An exciton on an ionized donor in a trap: a lower bound from the local energy, built term by term

Particles 1 and 2 move with masses 1 and 4 and charges −1 and 1, around a fixed particle 3 of charge 1. The distances of 1 and 2 from 3 are a and b, and from each other u. Throughout, ∇² stands for Σ∇ᵢ²/mᵢ and ∇f·∇g for Σ∇ᵢf·∇ᵢg/mᵢ, summed over the moving particles. Harmonic traps of frequencies 0.5 and 1.5 pull 1 and 2 towards 3. E is the ground-state energy. In units with ħ = 1, in which the Coulomb energy of unit charges at unit distance is 1,
  H = −∇²/2 + V, with V = −1/a + 1/b − 1/u + a²/8 + 9b²/2.
A large variational calculation gives E ≈ 3.04962 (computed). The task is to prove a lower bound without a basis set.

The configurations are |a − b| ≤ u ≤ a + b. The cosines of the triangle's angles at 1, 2 and 3 are c₁ = (a² + u² − b²)/(2au), c₂ = (b² + u² − a²)/(2bu) and c = (a² + b² − u²)/(2ab). The lowest state is unique and has no nodes, so it is a function of a, b and u. With Δ = ∇²,
  |∇a|² = 1, |∇b|² = 1/4, |∇u|² = 5/4, ∇a·∇b = 0, ∇a·∇u = c₁, ∇b·∇u = c₂/4, Δa = 2/a, Δb = 1/(2b), Δu = 5/(2u).

The local energy of φ = exp(−S) is
  W = Hφ/φ = V + ΔS/2 − |∇S|²/2.
For any state ψ of this form, integration by parts gives ⟨ψ|H − W|ψ⟩ = ∫|∇ψ − ψ∇φ/φ|²/2 ≥ 0, so E ≥ inf W (Barta's inequality). Here S must be finite inside the region. It may have cusps, but no kink across a surface, which would add a delta function to W. W is concave in the coefficients of S, so optimizing them is a convex problem with one constraint for each configuration, and only a few constraints are active. Adding a multiple of f to S changes W at the rate Δf/2 − ∇S·∇f. It can raise the best bound by at most its coefficient times the sum of these rates, weighted by the active constraints' Lagrange multipliers. Limits are for ε → 0⁺. Where W diverges, the constraint is that its leading coefficient is not negative, and the rates are those of that coefficient. The rates use the printed coefficients. Multipliers and optimized values are only computed. The multipliers add up to 1, apart from those where W diverges, and negligible ones are left out. “Proved” means that W ≥ the bound, with its denominators cleared, was verified rigorously for all configurations by Bernstein subdivision. Proved bounds are rounded down, and the gaps and their percentages come from the bounds and E as printed.

Start with S = αa + βb + γu + δa² + ηb², for which
  W = (α − 1)/a + (β + 4)/(4b) + (5γ − 4)/(4u) − 5γ²/8 + 3δ + 3η/4 + a²/8 + 9b²/2 − (α + 2δa)²/2 − (β + 2ηb)²/8 − γc₁(α + 2δa) − γc₂(β + 2ηb)/4.
With η = 3, δ = 0.05, γ = 0.8, β = −2 and α = 1, E ≥ 2.42 is proved, which leaves a gap of 0.63 to the computed E.
At the optimum, the active constraints are:
  (1) a = 0.8, b = 0.52, u = 1.32 (in line on opposite sides of 3): multiplier 1
  (2) a = 1 + ε, b = 1, u = ε (particles 1 and 2 together): εW → 5γ/4 − 1, multiplier 1.1
  (3) a = ε, b = 1 + ε, u = 1 (particle 1 at 3, in line on the same side of 3): εW → α − 1, multiplier 0.63
  (4) a = 1/ε, b = 2/ε, u = 1/ε (both far away, in line on the same side of 3): ε²W → −2δ² − 2η² + 145/8, multiplier 0.021

Each new term comes from a scan of simple ones, with constants sized from the variational wave function. Every candidate in turn is added, with all the coefficients roughly optimized, and one is picked by how much of the gap it closes, with a penalty for a long Δf. The other candidates shown are sampled afterwards, favouring those that gain, but leaving out any that beat it or nearly tie. Pairs of the candidates shown are tried too, though some may be skipped. A pair is kept only if it looks clearly better than those tried that include the term picked and have no tiny coefficient. The search also tries dropping a term that it added earlier, or changing any constant in it. These tries are reported only when they are adopted.

Round 1. About 170 candidates are tried for a term ζf, including these:
  f = ln(2 + a + b + u), Δf = 2/(a(2 + a + b + u)) + 1/(2b(2 + a + b + u)) + 5/(2u(2 + a + b + u)) − (5 + 4c₁ + c₂)/(2(2 + a + b + u)²).
  f = ln(1 + a + b + u), Δf = 2/(a(1 + a + b + u)) + 1/(2b(1 + a + b + u)) + 5/(2u(1 + a + b + u)) − (5 + 4c₁ + c₂)/(2(1 + a + b + u)²).
  f = a²/(1 + a), Δf = 6/(1 + a) − 6a/(1 + a)² + 2a²/(1 + a)³.
  f = u²/(a + b), Δf = 15/(2(a + b)) − 2u²/(a(a + b)²) − u²/(2b(a + b)²) − u(4c₁ + c₂)/(a + b)² + 5u²/(2(a + b)³).
With all the coefficients optimized again:
  f | rates at (1), (2), (3), (4) | weighted sum | best ζ | bound
  ln(2 + a + b + u) | −0.556, 0.313, 0.25, 0 | −0.054 | no gain (meaning under about 1% of what is left to gain)
  ln(1 + a + b + u) | −0.75, 0.42, 0.33, 0 | −0.080 | no gain
  a²/(1 + a) | −0.26, 0, 0, 0 | −0.26 | −0.11 | 2.45
  u²/(a + b) | −2.2, 0, −1, 0 | −2.8 | −0.23 | 2.72
Keep u²/(a + b), so that S = αa + βb + γu + δa² + ηb² + ζu²/(a + b).
With ζ = −0.22, η = 3, δ = 0.08, γ = 0.9, β = −1.6 and α = 0.96, E ≥ 2.71 is proved, which leaves a gap of 0.34.
At the optimum, the active constraints are:
  (1) a = 1.2, b = 0.68, u = 1.88 (in line on opposite sides of 3): multiplier 0.45
  (2) a = 0.53, b = 0.52, u = 0.65 (76° apart as seen from 3): multiplier 0.29
  (3) a = 0.67, b = 0.38, u = 0.29 (in line on the same side of 3): multiplier 0.24
  (4) a = 0.04, b = 0.14, u = 0.1 (in line on the same side of 3): multiplier 0.02
  (5) a = 1, b = 1/ε + 1, u = 1/ε (particle 2 far away, in line on the same side of 3): ε²W → 9/2 − η²/2, multiplier 0.042

Round 2. About 170 candidates are tried for a term κf, including these:
  f = a²/(2 + a + b + u), Δf = 6/(2 + a + b + u) − a²/(2b(2 + a + b + u)²) − 5a²/(2u(2 + a + b + u)²) − 2a(3 + 2c₁)/(2 + a + b + u)² + a²(5 + 4c₁ + c₂)/(2 + a + b + u)³.
  f = a²/(b + u), Δf = 6/(b + u) − a²/(2b(b + u)²) − 5a²/(2u(b + u)²) − 4ac₁/(b + u)² + a²(3 + c₂)/(b + u)³.
  f = ab/(a + b), Δf = a/(2b(a + b)) + 2b/(a(a + b)) − a/(a + b)² − 4b/(a + b)² + 5ab/(2(a + b)³).
  f = u², Δf = 15/2.
  f = a²/(1 + a + b + u), Δf = 6/(1 + a + b + u) − a²/(2b(1 + a + b + u)²) − 5a²/(2u(1 + a + b + u)²) − 2a(3 + 2c₁)/(1 + a + b + u)² + a²(5 + 4c₁ + c₂)/(1 + a + b + u)³.
  f = u/(0.5 + a + b), Δf = 5/(2u(0.5 + a + b)) − (4c₁ + c₂)/(2(0.5 + a + b)²) − 2u/(a(0.5 + a + b)²) − u/(2b(0.5 + a + b)²) + 5u/(2(0.5 + a + b)³).
With all the coefficients optimized again:
  f | rates at (1), (2), (3), (4), (5) | weighted sum | best κ | bound
  a²/(2 + a + b + u) | −0.20, 0.26, −0.15, 1.3, 0 | −0.025 | no gain
  a²/(b + u) | −0.22, 0.98, −3.8, 14, 0 | −0.45 | −0.024 | 2.73
  ab/(a + b) | −0.426, −0.209, 0.00606, 11.6, 0 | −0.019 | no gain
  u² | −6.1, 1.5, 2.7, 3.8, −3 | −1.7 | −0.066 | 2.77
  a²/(1 + a + b + u) | −0.22, 0.31, −0.36, 2.3, 0 | −0.050 | no gain
  u/(0.5 + a + b) | −0.40, −0.082, 1.3, 15, 0 | 0.41 | 0.14 | 2.75
Keep u², so that S = αa + βb + γu + δa² + ηb² + ζu²/(a + b) + κu².
With κ = −0.07, ζ = −0.1, η = 3.02, δ = 0.17, γ = 0.83, β = −1.46 and α = 0.92, E ≥ 2.76 is proved, which leaves a gap of 0.29.
At the optimum, the active constraints are:
  (1) a = 0.877, b = 0.592, u = 1.159 (102° apart as seen from 3): multiplier 0.71
  (2) a = 0.76, b = 0.44, u = 0.32 (in line on the same side of 3): multiplier 0.28
  (3) a = 0.024, b = 0.172, u = 0.148 (in line on the same side of 3): multiplier 0.01
  (4) a = 1/ε + 1, b = 1/ε, u = 1 (both far away, in line on the same side of 3): ε²W → −2δ² − η²/2 + 37/8, multiplier 0.065

Round 3. About 160 candidates are tried for a term νf, including these:
  f = ln(1 + a² + b² + u²), Δf = (15 + 8a² + 17b² + 5u²)/(1 + a² + b² + u²)².
  f = ln(0.5 + b), Δf = 1/(2b(0.5 + b)) − 1/(4(0.5 + b)²).
  f = ln(0.2 + b), Δf = 1/(2b(0.2 + b)) − 1/(4(0.2 + b)²).
Two more from the sample are left out, because their weighted sums of rates are unreliable.
With all the coefficients optimized again:
  f | rates at (1), (2), (3), (4) | weighted sum | best ν | bound
  ln(1 + a² + b² + u²) | −1.1, 1.1, 7.1, 0 | −0.40 | −0.037 | 2.783
  ln(0.5 + b) | −0.30, 0.34, 1.8, 0 | −0.10 | −1.2 | 2.830
  ln(0.2 + b) | −0.46, 0.40, 2.8, 0 | −0.19 | −0.51 | 2.813
Keep ln(0.5 + b), so that S = αa + βb + γu + δa² + ηb² + ζu²/(a + b) + κu² + ν ln(0.5 + b).
With ν = −1.2, κ = −0.1, ζ = −0.06, η = 2.98, δ = 0.19, γ = 0.83, β = −0.29 and α = 0.955, E ≥ 2.82 is proved, which leaves a gap of 0.23.
At the optimum, the active constraints are:
  (1) a = 0.84, b = 0.42, u = 0.42 (in line on the same side of 3): multiplier 0.54994
  (2) a = 0.92, b = 0.79, u = 1.33 (102° apart as seen from 3): multiplier 0.31
  (3) a = 0.41, b = 0.82, u = 1.23 (in line on opposite sides of 3): multiplier 0.14
  (4) a = 3, b = 3.2, u = 0.2 (in line on the same side of 3): multiplier 0.00006
  (5) a = 0.16ε, b = 1.16ε, u = ε (both at 3, in line on the same side of 3): the coefficient of 1/ε in W, multiplier 0.082

Round 4. About 160 candidates are tried for a term τf, including these:
  f = a²/(0.5 + b + u)², Δf = 6/(0.5 + b + u)² − a²/(b(0.5 + b + u)³) − 5a²/(u(0.5 + b + u)³) − 8ac₁/(0.5 + b + u)³ + 3a²(3 + c₂)/(0.5 + b + u)⁴.
  f = 1/(1 + a + b + u), Δf = −2/(a(1 + a + b + u)²) − 1/(2b(1 + a + b + u)²) − 5/(2u(1 + a + b + u)²) + (5 + 4c₁ + c₂)/(1 + a + b + u)³.
  f = a²/(5 + b + u)², Δf = 6/(5 + b + u)² − a²/(b(5 + b + u)³) − 5a²/(u(5 + b + u)³) − 8ac₁/(5 + b + u)³ + 3a²(3 + c₂)/(5 + b + u)⁴.
  f = 1/(2 + a + b + u), Δf = −2/(a(2 + a + b + u)²) − 1/(2b(2 + a + b + u)²) − 5/(2u(2 + a + b + u)²) + (5 + 4c₁ + c₂)/(2 + a + b + u)³.
  f = ln(0.2 + a + b − u), Δf = 2/(a(0.2 + a + b − u)) + 1/(2b(0.2 + a + b − u)) − 5/(2u(0.2 + a + b − u)) − (5 − 4c₁ − c₂)/(2(0.2 + a + b − u)²).
With all the coefficients optimized again:
  f | rates at (1), (2), (3), (4), (5) | weighted sum | best τ | bound
  a²/(0.5 + b + u)² | −1.9, 0.10, 0.23, 0.72, 0 | −0.98 | −0.18 | 2.917
  1/(1 + a + b + u) | 0.098, 0.23, 0.26, 0.057, −7.7 | −0.47 | −0.11 | 2.854
  a²/(5 + b + u)² | −0.036, −0.00028, 0.031, 0.023, 0 | −0.016 | −3.8 | 2.864
  1/(2 + a + b + u) | 0.022, 0.14, 0.14, 0.044, −1.9 | −0.081 | −0.48 | 2.847
  ln(0.2 + a + b − u) | −1.7, −0.58, 8.6, −1.4, 26 | 2.2 | 0.0098 | 2.842
Keep a²/(0.5 + b + u)², so that S = αa + βb + γu + δa² + ηb² + ζu²/(a + b) + κu² + ν ln(0.5 + b) + τa²/(0.5 + b + u)².
With τ = −0.18, ν = −1.7, κ = −0.12, ζ = −0.05, η = 2.93, δ = 0.19, γ = 0.816, β = 0.08 and α = 0.99, E ≥ 2.911 is proved, which leaves a gap of 0.14.
At the optimum, the active constraints are:
  (1) a = 0.94, b = 0.59, u = 0.99 (77° apart as seen from 3): multiplier 0.75
  (2) a = 0.32, b = 0.62, u = 0.94 (in line on opposite sides of 3): multiplier 0.14
  (3) a = 1.27, b = 0.35, u = 0.92 (in line on the same side of 3): multiplier 0.07
  (4) a = 0.17, b = 0.108, u = 0.062 (in line on the same side of 3): multiplier 0.03
  (5) a = 2.5, b = 2.79, u = 0.29 (in line on the same side of 3): multiplier 0.006
  (6) a = 0.014, b = 0.051, u = 0.037 (in line on the same side of 3): multiplier 0.004

Round 5. About 150 candidates are tried for a term ξf, including these:
  f = 1/(0.5 + a + u), Δf = −2/(a(0.5 + a + u)²) − 5/(2u(0.5 + a + u)²) + (9 + 8c₁)/(2(0.5 + a + u)³).
  f = ln(3 + u²), Δf = 15/(2(3 + u²)) − 5u²/(3 + u²)².
  f = u(a − b)/(5 + a + b).
  f = ln(0.3 + u²), Δf = 15/(2(0.3 + u²)) − 5u²/(0.3 + u²)².
With all the coefficients optimized again:
  f | rates at (1), (2), (3), (4), (5), (6) | weighted sum | best ξ | bound
  1/(0.5 + a + u) | 0.50, 0.61, 0.48, −30, −0.041, −350 | −1.8 | −0.016 | 2.927
  ln(3 + u²) | −0.17, −0.30, −0.16, 1.1, 0.61, 1.3 | −0.14 | −0.25 | 2.944
  u(a − b)/(5 + a + b) | −0.024, 0.46, −0.21, 0.45, −0.067, −0.016 | 0.045 | 0.23 | 2.923
  ln(0.3 + u²) | −1.6, −2.1, −1.7, 11, 3.6, 13 | −1.2 | −0.020 | 2.927
Keep ln(3 + u²), so that S = αa + βb + γu + δa² + ηb² + ζu²/(a + b) + κu² + ν ln(0.5 + b) + τa²/(0.5 + b + u)² + ξ ln(3 + u²).
With ξ = −0.25, τ = −0.18, ν = −1.8, κ = −0.07, ζ = −0.04, η = 2.9, δ = 0.2, γ = 0.82, β = 0.23 and α = 0.99, E ≥ 2.939 is proved, which leaves a gap of 0.11.
At the optimum, the active constraints are:
  (1) a = 0.92, b = 0.63, u = 0.89 (67° apart as seen from 3): multiplier 0.4147
  (2) a = 0.718, b = 0.391, u = 0.515 (44° apart as seen from 3): multiplier 0.22
  (3) a = 0.26, b = 0.63, u = 0.89 (in line on opposite sides of 3): multiplier 0.16
  (4) a = 1.745, b = 0.797, u = 1.972 (94° apart as seen from 3): multiplier 0.13
  (5) a = 0.26, b = 0.173, u = 0.151 (34° apart as seen from 3): multiplier 0.07
  (6) a = 2, b = 2.3, u = 0.3 (in line on the same side of 3): multiplier 0.005
  (7) a = 0.01, b = 0.04, u = 0.03 (in line on the same side of 3): multiplier 0.0003

Round 6. About 150 candidates are tried for a term θf, including these:
  f = ln(0.1 + b²), Δf = 3/(2(0.1 + b²)) − b²/(0.1 + b²)².
  f = (a − b)/(3 + u), Δf = 2/(a(3 + u)) − 1/(2b(3 + u)) − 5(a − b)/(2u(3 + u)²) + (c₂ − 4c₁)/(2(3 + u)²) + 5(a − b)/(2(3 + u)³).
  f = b²/(0.5 + a + u), Δf = 3/(2(0.5 + a + u)) − 2b²/(a(0.5 + a + u)²) − 5b²/(2u(0.5 + a + u)²) − bc₂/(0.5 + a + u)² + b²(9 + 8c₁)/(2(0.5 + a + u)³).
  f = (b − u)²/(3 + a)², Δf = (b − u)/(b(3 + a)²) − 5(b − u)/(u(3 + a)²) + (3 − c₂)/(3 + a)² − 4(b − u)²/(a(3 + a)³) + 8c₁(b − u)/(3 + a)³ + 6(b − u)²/(3 + a)⁴.
  f = 1/(5 + a + u), Δf = −2/(a(5 + a + u)²) − 5/(2u(5 + a + u)²) + (9 + 8c₁)/(2(5 + a + u)³).
With all the coefficients optimized again:
  f | best θ | bound
  ln(0.1 + b²) | no gain
  (a − b)/(3 + u) | −0.59 | 2.957
  b²/(0.5 + a + u) | 0.034 | 2.950
  (b − u)²/(3 + a)² | 0.59 | 2.963
  1/(5 + a + u) | no gain
Keep (b − u)²/(3 + a)², so that S = αa + βb + γu + δa² + ηb² + ζu²/(a + b) + κu² + ν ln(0.5 + b) + τa²/(0.5 + b + u)² + ξ ln(3 + u²) + θ(b − u)²/(3 + a)².
With θ = 0.6, ξ = −0.34, τ = −0.18, ν = −2.1, κ = −0.07, ζ = −0.05, η = 2.75, δ = 0.195, γ = 0.851, β = 0.685 and α = 0.985, E ≥ 2.96 is proved, which leaves a gap of 0.090.

In all, S = 0.985a + 0.685b + 0.851u + 0.195a² + 2.75b² − 0.05u²/(a + b) − 0.07u² − 2.1 ln(0.5 + b) − 0.18a²/(0.5 + b + u)² − 0.34 ln(3 + u²) + 0.6(b − u)²/(3 + a)²
gives E ≥ 2.96. The gap is 14% of the first one. Optimized, all the terms give 2.963, and leaving out one that was added earlier would give:
  without u²/(a + b): 2.944
  without u²: 2.854
  without ln(0.5 + b): 2.81
  without a²/(0.5 + b + u)²: 2.889
  without ln(3 + u²): 2.926